Borromean windows of AAAAB and its parts, in Morse wells

Particles move in the three-dimensional continuum at zero total momentum, with H = Σkᵢpᵢ² + gΣxᵢⱼ v(rᵢⱼ), p = −i∇ and v(r) = 3 exp(−2r) − exp(−r). Here k = ħ²/2m is 1/10 for A and 1 for B, and x is 0.18 for AA and 1 for AB. Like particles are bosons. For AAA, AAB, AAAA, AAAB and AAAAB, numbered as written, bound the critical g above which H has negative spectrum. Which can be bound while none of their parts is?

Bounds are rounded outwards (lower ones down, upper ones up), which can only narrow a proved window. The table's ratios come from the printed bounds, and are also rounded outwards.

Counting nodes at zero energy shows that p² + gv first binds at g₀ ∈ [3.1332, 3.1333]. So a pair binds at g₀(kᵢ + kⱼ)/x, which is in [3.481, 3.482] for AA and [3.446, 3.447] for AB.
If the kinetic energy T is at least Σaᵢⱼpᵢⱼ², with each pᵢⱼ conjugate to rᵢⱼ, then H ≥ 0 for g ≤ g₀ min(a/x). The naive shares (kᵢ + kⱼ)/(number of bodies − 1) drop each pair's overall motion, and Hall and Post's (kᵢ + kⱼ)(mᵢ + mⱼ)/Σm do not. Better still, take a simplex with squared edges Dᵢⱼ, put (Dⱼₗ − Dᵢₗ)/2Dᵢⱼ of each spectator's pₗ into pᵢⱼ, match T whenever pᵢ = −pⱼ and the rest vanish, and tune D until a is nearly proportional to x. Shares and their equations are exact rationals, used unrounded, and decimals of a/x are rounded down. In the other direction, a trial state has negative energy above g = ⟨T⟩/⟨−Σxv⟩.

AAA. For AA, the naive a/x = 5/9 gives 1.740, and Hall and Post's 20/27 gives 2.320.

AAB. For AA and AB, the naive a/x = (5/9, 11/20) gives 1.723, and Hall and Post's (1.058, 0.5761) gives 1.805. Edges D₁₂ = 11 and D₁₃ = 23 give p₁₂ = (p₁ − p₂)/2 and p₁₃ = (p₁ − p₃)/2 + (6/23)p₂. Matching needs
a₁₂ + 0.1144 a₁₃ ≈ 0.2
(1/4) a₁₂ + 1.5789 a₁₃ ≈ 1.1
so T ≈ 0.1225 p₁₂² + 0.6773 (p₁₃² + p₂₃²). Now a/x ≥ (0.6807, 0.6772), and nothing binds up to 2.121.

AAAA. For AA, the naive a/x = 10/27 gives 1.160, and Hall and Post's 5/9 gives 1.740.

AAAB. For AA and AB, the naive a/x = (10/27, 11/30) gives 1.148, and Hall and Post's (0.7168, 0.3903) gives 1.222. Edges D₁₂ = 23 and D₁₄ = 45 give p₁₂ = (p₁ − p₂)/2 and p₁₄ = (p₁ − p₄)/2 + (11/45)(p₂ + p₃). Matching needs
(3/2) a₁₂ + 0.1306 a₁₄ ≈ 0.2
(1/2) a₁₂ + 2.1084 a₁₄ ≈ 1.1
so T ≈ 0.08976 (p₁₂² + p₁₃² + p₂₃²) + 0.5004 (p₁₄² + p₂₄² + p₃₄²). Now a/x ≥ (0.4986, 0.5004), and nothing binds up to 1.562.

AAAAB. For AA and AB, the naive a/x = (5/18, 11/40) gives 0.861, and Hall and Post's (0.5420, 0.2951) gives 0.924. Edges D₁₂ = 9 and D₁₅ = 17 give p₁₂ = (p₁ − p₂)/2 and p₁₅ = (p₁ − p₅)/2 + (4/17)(p₂ + p₃ + p₄). Matching needs
2 a₁₂ + 0.1401 a₁₅ ≈ 0.2
(3/4) a₁₂ + 2.6220 a₁₅ ≈ 1.1
so T ≈ 0.07205 (p₁₂² + p₁₃² + p₁₄² + p₂₃² + p₂₄² + p₃₄²) + 0.3989 (p₁₅² + p₂₅² + p₃₅² + p₄₅²). Now a/x ≥ (0.4002, 0.3989), and nothing binds up to 1.249.

Sums of correlated Gaussians (their number and time in brackets) give upper bounds. The last column is the critical g relative to the g at which one of the cluster's pairs first binds, so it is at most 1.
cluster | critical g ≥ | ≤, small basis | ≤, large basis | ratio
AAA | 2.320 | 2.797 (8, 0.3 s) | 2.779 (32, 4.6 s) | [0.666, 0.799]
AAB | 2.121 | 2.572 (8, 0.2 s) | 2.550 (32, 1.3 s) | [0.615, 0.740]
AAAA | 1.740 | 2.232 (6, 1.3 s) | 2.219 (28, 29 s) | [0.499, 0.638]
AAAB | 1.562 | 2.025 (6, 0.5 s) | 1.997 (28, 10 s) | [0.453, 0.580]
AAAAB | 1.249 | 1.676 (6, 2.1 s) | 1.645 (28, 63 s) | [0.362, 0.478]
AAA is bound with no bound part for 2.779 < g ≤ 3.481. AAB is bound with no bound part for 2.550 < g ≤ 3.446. AAAA is bound with no bound part for 2.219 < g ≤ 2.320. AAAB is bound with no bound part for 1.997 < g ≤ 2.121. AAAAB has negative spectrum before any pair does, but AAAB is only excluded up to 1.562, so which of them binds first is undecided.